Enclosing the natural occupation numbers of sulfuric acid

Sulfuric acid, H₂O₄S, has the SMILES OS(=O)(=O)O, whose order numbers its heavy atoms. The conformer taken has these (x, y, z) in Å and their images under (x, y) → (−x, −y): O1 (1.10, −0.57, −0.56), S2 (0, 0, 0.45), O3 (0.62, 1.10, 1.12), H on O1 (0.87, −1.50, −0.78). Ĥ is the Coulomb Hamiltonian of 8 electrons (42 more are frozen) in 8 orbitals: 12a² 11b² 13a² 12b² of Hartree–Fock (RHF) in cc-pVDZ, and the span of their 4 most occupied MP2 natural virtuals. Its rounded integrals define a finite-basis problem, not the continuum one. Energies are in mEh, with totals counted from E(RHF) = −698.059 Eh. The Fock levels are 12a −556, 11b −524, 13a −521, 12b −502, 13b 532, 14a 637, 14b 805 and 15a 1055. Percentages are uncertified weights of vectors in excitations i → a of the RHF determinant (only the largest are listed).

ψ is the lowest of 900 ¹A states (in C₂), and n₁ ≥ … ≥ n₈ are the eigenvalues of its spin-summed one-electron density matrix. Given sharp floors L under its energy and β under the next level, bound them from the energies E and occupations of trial states φ: the normalized Møller–Plesset wavefunctions through a given order. Bounds are rounded outwards. Widths are taken from the printed bounds; other table entries, intermediate steps and diagnostics use unrounded values.

As an exception, sums of occupations come from their rounded bounds. The margin (±) from Weyl's inequality is rounded up.

The second ¹A level (92% 12b → 13b), rounded down, is β = 577. A verified Cholesky factorization of Ĥ − β plus a rank-one term proves that only ψ lies below it (this step needs the whole matrix, and is not timed below). A converged Temple bound gives L ≈ −73.859494. By Eckart, the angle between φ and ψ has sin²θ ≤ (E − L)/(β − L). Half of any orbital's occupation is a probability, sin²α, and no measurement separates two states by more than their angle, so α moves by at most θ. By min–max this holds for each n_k.

Order 1 lies 3.2556 above L, so θ ≤ arcsin √(3.2556/650.859) ≈ 0.07079. Its n₅ = 0.0172 has α = 0.0929, so ψ's lies between 2 sin²(0.0929 − θ) and 2 sin²(0.0929 + θ), in [0, 0.054]. Its n₄ = 1.9839 has α = 1.4810, so ψ's lies between 2 sin²(1.4810 − θ) and 2 sin²(1.4810 + θ), in [1.948, 2]. Weyl's inequality with the trace distance gives only n₅ = 0.0172 ± 0.142, which does not even prove it positive. The last column divides by the uncertified true n₅ = 0.0237.
φ | dimension | ms to find φ | E − L | θ ≤ | true θ (uncertified) | n₄ of φ | of ψ | n₅ of φ | of ψ | width/n₅
RHF | 1 | <0.1 | 73.9 | 0.344 | 0.19 | 2 | [1.773, 2] | 0 | [0, 0.227] | 9.6
order 1 | 81 | 0.6 | 3.26 | 0.0708 | 0.038 | 1.9839 | [1.948, 2] | 0.0172 | [0, 0.054] | 2.3
order 2 | 611 | 1 | 0.260 | 0.0200 | 0.011 | 1.9798 | [1.971, 1.988] | 0.0220 | [0.014, 0.032] | 0.76
order 3 | 891 | 1 | 0.0265 | 0.00639 | 0.0036 | 1.9789 | [1.9762, 1.9815] | 0.0232 | [0.0205, 0.0261] | 0.24
order 4 | 900 | 2 | 0.00296 | 0.00214 | 0.0012 | 1.9787 | [1.9777, 1.9796] | 0.0235 | [0.0226, 0.0245] | 0.080
order 6 | 900 | 2 | 4.51×10⁻⁵ | 0.000264 | 0.00016 | 1.9786 | [1.97845, 1.97868] | 0.0237 | [0.02355, 0.02379] | 0.010

With order 6's θ ≤ 0.000264:
occupation | φ's natural orbital | in φ | α | in ψ
n₁ | 96% 12a | 1.98668 | 1.48911 | [1.98659, 1.98677]
n₂ | 97% 11b | 1.98668 | 1.48910 | [1.98659, 1.98677]
n₃ | 96% 13a | 1.97877 | 1.46760 | [1.97866, 1.97889]
n₄ | 97% 12b | 1.97856 | 1.46708 | [1.97845, 1.97868]
n₅ | 100% 13b | 0.02367 | 0.10900 | [0.02355, 0.02379]
n₆ | 100% 14a | 0.02135 | 0.10350 | [0.02124, 0.02146]
n₇ | 100% 14b | 0.01334 | 0.08176 | [0.01325, 0.01343]
n₈ | 100% 15a | 0.01094 | 0.07403 | [0.01086, 0.01102]

The weak occupations, from n₅ on, add up to [0.06890, 0.06970], while 8 less the others gives [0.06889, 0.06971]. Between 0.02 and 1.98, a common rule for choosing active orbitals, lie n₃ to n₆, and provably no others. Lowering L by 0.1 would widen n₅ to [0.018, 0.030], by 1 to [0.009, 0.044] and by 10 to [0, 0.107].